The spin of five strongly repelling electrons on a seven-site cluster with 12 bonds

The seven sites have one orbital each, and the 12 bonds are 1–2–3–4, 5–6, 1–3, 1–4, 1–5, 1–7, 2–4, 2–7, 3–5 and 3–6. The Hamiltonian is H = −t Σ hᵢⱼ + U Σ nᵢ↑nᵢ↓, where hᵢⱼ = Σσ (c†ᵢσ cⱼσ + h.c.) hops along a bond. Here t = 1, so energies are in units of t.

This finite Hubbard model holds five electrons, and E(S) is its lowest energy with total spin S. Which spin does the ground state have at large U, and from which U on can that be proved?

Each U that suffices for the proof is rounded up, as are bounds marked ≤. Ratios come from the printed numbers.

The one-electron levels are −3.7530, −1.3346, −0.2037, 0.5012, 1.2636, 1.6484 and 1.8781. The fully polarized state fills the lowest five, for an energy of −3.5265 at any U. Let T be the hopping, P project on states with no doubly occupied site, and Q = 1 − P. At U = ∞ only PTP is left.

S | multiplets in P | in Q | lowest of T | lowest of PTP
1/2 | 105 | 385 | −10.3789 | −5.0719
3/2 | 84 | 140 | −8.5431 | −4.8364
5/2 | 21 | 0 | −3.5265 | −3.5265

The doublet wins at U = ∞, and since that state feels no repulsion, its energy E* ≈ −5.0719 is an upper bound at every U. For another spin, let γ be the height of PTP above E*, and κ the depth of T below E*, so that Q(H − E*)Q ≥ U − κ. With B = QTP, the Schur complement shows that this spin lies above E* once U > κ + ‖B(PTP − E*)⁻¹B†‖, and more crudely once U > κ + ‖B‖²/γ. For S = 3/2 the crude value is about 3.4712 + 17.815/0.2355. Keeping all of QHQ gives the exact U at which the spin passes E*. Each value is rounded up and verified (0.03 s in all), and covers every larger U. S = 5/2 has no states in Q, and stays above E*.

S | κ | γ | ‖B‖² | U that suffices: crude | with the resolvent | with all of QHQ
3/2 | 3.4712 | 0.2355 | 17.815 | 79.2 | 75.4 | 69.2

So the ground state is a doublet for every U ≥ 69.2. The crude test asks for 1.14 times that, and the resolvent for 1.09 times. The doublet's own energy is lower at finite U, and an upper bound found at one U holds for all smaller U. Using it in place of E* extends the proof a step at a time.

from U | E(1/2) ≤ | first other spin to reach it | proved down to U
69.2 | −5.3841 | 3/2 | 28.2
28.2 | −5.8012 | 3/2 | 14.6
14.6 | −6.3684 | 3/2 | 7.8
7.8 | −7.1537 | 3/2 | 3.62
3.62 | −8.2714 | 3/2 | 0.55
0.55 | −9.9488 | none | 0

Together these prove S = 1/2 for all U ≥ 0. Uncertified values of E(S) − E*, for the spins that depend on U, are:

U | S = 1/2 | S = 3/2
2 | −3.950 | −2.588
5 | −2.731 | −1.755
10 | −1.745 | −1.055
20 | −0.992 | −0.506
50 | −0.427 | −0.086
100 | −0.218 | 0.071
200 | −0.110 | 0.152

Other electron numbers N < 7 go the same way. Near ties at U = ∞ are left undecided.

N | E* | other S | κ | γ | ‖B‖² | U with the resolvent | with all of QHQ
2 | −6.0139 (S = 0) | 1 | −0.9263 | 0.9263 | 0.00 | 0 | 0
3 | −6.5603 (S = 1/2) | 3/2 | −1.2690 | 1.2690 | 0.00 | 0 | 0
4 | −6.1914 (S = 0) | 1 | 2.8529 | 0.1826 | 17.91 | 92.6 | 86.2
4 | the same | 2 | −1.4013 | 1.4013 | 0.00 | 0 | 0
6 | −2.824 (S = 0 or 1, within 0.01) | – | – | – | – | – | –